Lower bounds from smaller clusters, for charges (−1, +2, +2, −3) of masses (3, 1.5, 1, 1) in a plane

Four point charges move in a continuous plane, with H = Σ pᵢ²/2mᵢ + Σᵢ<ⱼ qᵢqⱼ/rᵢⱼ and ħ = 1. Particles 1 to 4 have charges −1, +2, +2, −3 and masses 3, 1.5, 1, 1. E is the bottom of the spectrum, at zero total momentum. Labels such as 12 name groups of particles. Bound E by splitting H.

Bounds are rounded outwards (lower ones down, upper ones up). Gaps, and percentages of them, come from the printed numbers.

If H is split into pieces, E is at least the sum of their ground energies. An attraction −g/r with kinetic energy νk²/2, where the momentum k is conjugate to the separation, has the ground energy −2g²/ν. An isolated pair has ν = 1/mᵢ + 1/mⱼ:
attracting pairs | g | ν | energy alone
12 | 2 | 1 | −8
13 | 2 | 4/3 | −6
24 | 6 | 5/3 | −43.2
34 | 6 | 2 | −36

Drop the repulsions (14, 23) and divide each particle's kinetic energy equally among its attractions. Rounded down, the pairs get ν₁₂ = 0.5; ν₁₃ = 2/3; ν₂₄ = 5/6; ν₃₄ = 1, so E ≥ −2[4/0.5 + 4/(2/3) + 36/(5/6) + 36/1] = −186.40. Better, particle 1 gives 0.54 to 12 and 0.46 to 13; 2 gives 0.29 to 12 and 0.71 to 24; 3 gives 0.22 to 13 and 0.78 to 34; 4 gives 0.65 to 24 and 0.35 to 34. Then ν₁₂ = ν₁₃ = 0.3733; ν₂₄ = 1.123; ν₃₄ = 1.13, and E ≥ −2[2 × 4/0.3733 + 36/1.123 + 36/1.13] ≥ −170.70.

At zero total momentum p₁ can be eliminated, and any combination Σcₙpₙ with cⱼ − cᵢ = 1 (and c₁ = 0) is conjugate to the separation of i and j. A semidefinite program picks
k₁₂ = p₂ + 0.55p₃ + 0.7p₄, ν₁₂ = 0.568
k₁₃ = 0.46p₂ + p₃ + 0.58p₄, ν₁₃ = 0.62
k₂₄ = −0.42p₂ + 0.2p₃ + 0.58p₄, ν₂₄ = 1.45
k₃₄ = 0.16p₂ − 0.54p₃ + 0.46p₄, ν₃₄ = 1.649
To three decimals, Σνk² is 0.997p₂² + 1.331p₃² + 1.324p₄² + 0.667p₂·p₃ + 0.662p₂·p₄ + 0.674p₃·p₄, and twice the kinetic energy is p₂² + 1.333p₃² + 1.333p₄² + 0.667p₂·p₃ + 0.667p₂·p₄ + 0.667p₃·p₄. Unrounded, the latter minus the former is positive semidefinite. So E ≥ −2[4/0.568 + 4/0.62 + 36/1.45 + 36/1.649] ≥ −120.31.

A triple can also keep part of a repulsion. Each takes a positive part of the kinetic form, which fixes its three ν (rounded here, with their shares of the isolated values; the rest of each is spent in triples that lack that pair). Its energy is at least inf (hφ)/φ for its Hamiltonian h and any φ > 0 (Barta). Here log φ is a polynomial of 255 terms in compactified distances, and Bernstein expansions verify the infimum. With optimized shares:
124: potential −2/r₁₂ − 1.8/r₂₄ + 1.8/r₁₄, with ν₁₂ = 0.7401 (74%), ν₂₄ = 0.5225 (31%), ν₁₄ = 0.2183 (16%). Its pair 24 alone would have −12.40, and the triple is above −14.430.
134: potential −2/r₁₃ − 1.26/r₃₄ + 1.2/r₁₄, with ν₁₃ = 0.9795 (73%), ν₃₄ = 0.5021 (25%), ν₁₄ = 0.1958 (15%). Its pair 13 alone would have −8.167, and the triple is above −11.165, by a smaller φ of 71 terms.
234: potential −4.2/r₂₄ − 4.74/r₃₄ + 4/r₂₃, with ν₂₄ = 1.137 (68%), ν₃₄ = 1.480 (74%), ν₂₃ = 0.669 (40%). Its pair 24 alone would have −31.03, and the triple is above −37.977.
No attraction goes to 123. So E ≥ −14.430 − 11.165 − 37.977 ≥ −63.58.

From above, 200 correlated Gaussians give E ≤ −58.24, in ball arithmetic. Relative to that energy:
pieces | E ≥ | gap | seconds
pairs, equal shares | −186.40 | 220% | –
pairs, tuned shares | −170.70 | 193% | –
pairs, mixed momenta | −120.31 | 107% | 0.04
triples | −63.58 | 9.2% | 250
Thus −63.58 ≤ E ≤ −58.24, from the row for triples. Triples close 91% of the gap that pairs leave.

The rest is uncertified. The triples' own trial energies add up to −62.09, so up to about 28% of their gap comes from bounding them, and the rest from the splitting. With the repulsions dropped, the best triples would give about −116. In the Gaussian state the repulsion is 12.7 (14) and 22.2 (23), or 56% of the pairs' gap of 62.07. Each triple's mean in that state exceeds its bound. The last column is the loss, relative to |E|, of the best splitting without that triple and its copies.
triple | mean | excess, over all copies | loss without it
124 | −12.904 | 1.526 | 8.0%
134 | −8.998 | 2.167 | 5.7%
234 | −36.348 | 1.629 | 44%

The relaxations' optimal ⟨1/r⟩, beside the Gaussian state's:
pairs | coupling | pairs' optimum | triples' optimum | Gaussians
12 | −2 | 14.1 | 7.2 | 5.42
13 | −2 | 12.9 | 6.9 | 5.37
14 | +3 | dropped | 4.2 | 4.24
23 | +4 | dropped | 4.9 | 5.55
24 | −6 | 16.6 | 12 | 12.5
34 | −6 | 14.6 | 9.3 | 9.19